Anticommutation bounds for Ising bonds with mixed axes in a field on a sawtooth ring of 5 triangles

With Pauli matrices X, Y, Z on 10 sites, H is the sum of
2XᵢXⱼ on i–j = 1–3, 1–9, 3–5, 5–7, 7–9
ZᵢZⱼ on i–j = 1–2, 1–10, 2–3, 3–4, 4–5, 5–6, 6–7, 7–8, 8–9, 9–10
−2Zᵢ on every site
Bound its lowest eigenvalue E₀.

Bounds, including those on the stars' eigenvalues, are rounded outwards (lower ones down, upper ones up). Percentages come from the printed bounds.

The 25 terms alone give E₀ ≥ −15×2 − 10×1 = −40. If strings P anticommute in pairs, (Σ cP)² = Σ c². Split H into such groups, and add up their minima:
  2X₁X₃ − 2Z₃ ≥ −√8
  2X₁X₉ − 2Z₁ ≥ −√8
  2X₃X₅ − 2Z₅ ≥ −√8
  2X₅X₇ − 2Z₇ ≥ −√8
  2X₇X₉ − 2Z₉ ≥ −√8
  the 15 terms left, one by one, ≥ −20
So E₀ ≥ −5×√8 − 10×1 − 5×2 ≥ −34.143.

Halving some terms between two groups does better:
  X₁X₃ + Z₁Z₁₀ ≥ −√2
  X₁X₃ − 2Z₁ ≥ −√5
  X₁X₉ + Z₁Z₂ ≥ −√2
  X₁X₉ + Z₈Z₉ ≥ −√2
  X₃X₅ − 2Z₃ ≥ −√5
  X₃X₅ − 2Z₅ ≥ −√5
  X₅X₇ + Z₅Z₆ ≥ −√2
  X₅X₇ − 2Z₇ ≥ −√5
  X₇X₉ + Z₇Z₈ ≥ −√2
  X₇X₉ − 2Z₉ ≥ −√5
  the 10 terms left, one by one, ≥ −15
So E₀ ≥ −5×√2 − 5×√5 − 5×1 − 5×2 ≥ −33.252.

Or split H into stars, each with the field on a site and half of each of its bonds. Their lowest eigenvalues are at least −3.606 for {1,3,5,7,9} and −3 for {2,4,6,8,10}, so E₀ ≥ −33.03.

From above, take a stabilizer state with Z₂ = Z₄ = Z₆ = Z₈ = Z₁₀ = +1 and X₁X₉ = X₅X₇ = X₇X₉ = Z₂Z₃ = −1. Then Z₃Z₄ = Z₂Z₃·Z₂·Z₄ = −1 and Z₃ = Z₂Z₃·Z₂ = −1 (frustrated). The other 14 terms average 0, as each anticommutes with one of these (X₁X₃ with Z₂Z₃, X₃X₅ with Z₂Z₃, Z₁Z₂ with X₁X₉, Z₁Z₁₀ with X₁X₉, Z₄Z₅ with X₅X₇, Z₅Z₆ with X₅X₇, Z₆Z₇ with X₅X₇, Z₇Z₈ with X₅X₇, …). So E₀ ≤ −8×2 − 2×1 + 2 = −16.

Diagonalization certifies −16.00001 ≤ E₀ ≤ −15.99999. Relative to that upper bound, the groups are 108% off, the stars 106% and the stabilizer state <0.001%. A moment bound minimizes ⟨H⟩ requiring only ⟨O†O⟩ ≥ 0, for O in the span of 1 and:
  the 30 single Paulis (13 moments after symmetry): E₀ ≥ −22.548, 41% off
  the 25 terms, knowing only which anticommute (Lovász): E₀ ≥ −32.361, 102% off
  the terms, with their true products (33 moments): E₀ ≥ −20.001, 25% off
  + all strings on a site or bond (93 moments, 0.1 s): E₀ ≥ −17.889, 12% off
  + products of touching terms (128 moments, 0.1 s): E₀ ≥ −16.00001, <0.001% off
  + products of any two terms (390 moments, 4 s): E₀ ≥ −16.00001, <0.001% off

Uncertified means of each type of term:
term | Lovász | last relaxation | a ground state
XX | −0.447 | −0.600 | −0.600
ZZ | −0.894 | −0.004 | −0.063
Z | 0.947 | 0.498 | 0.468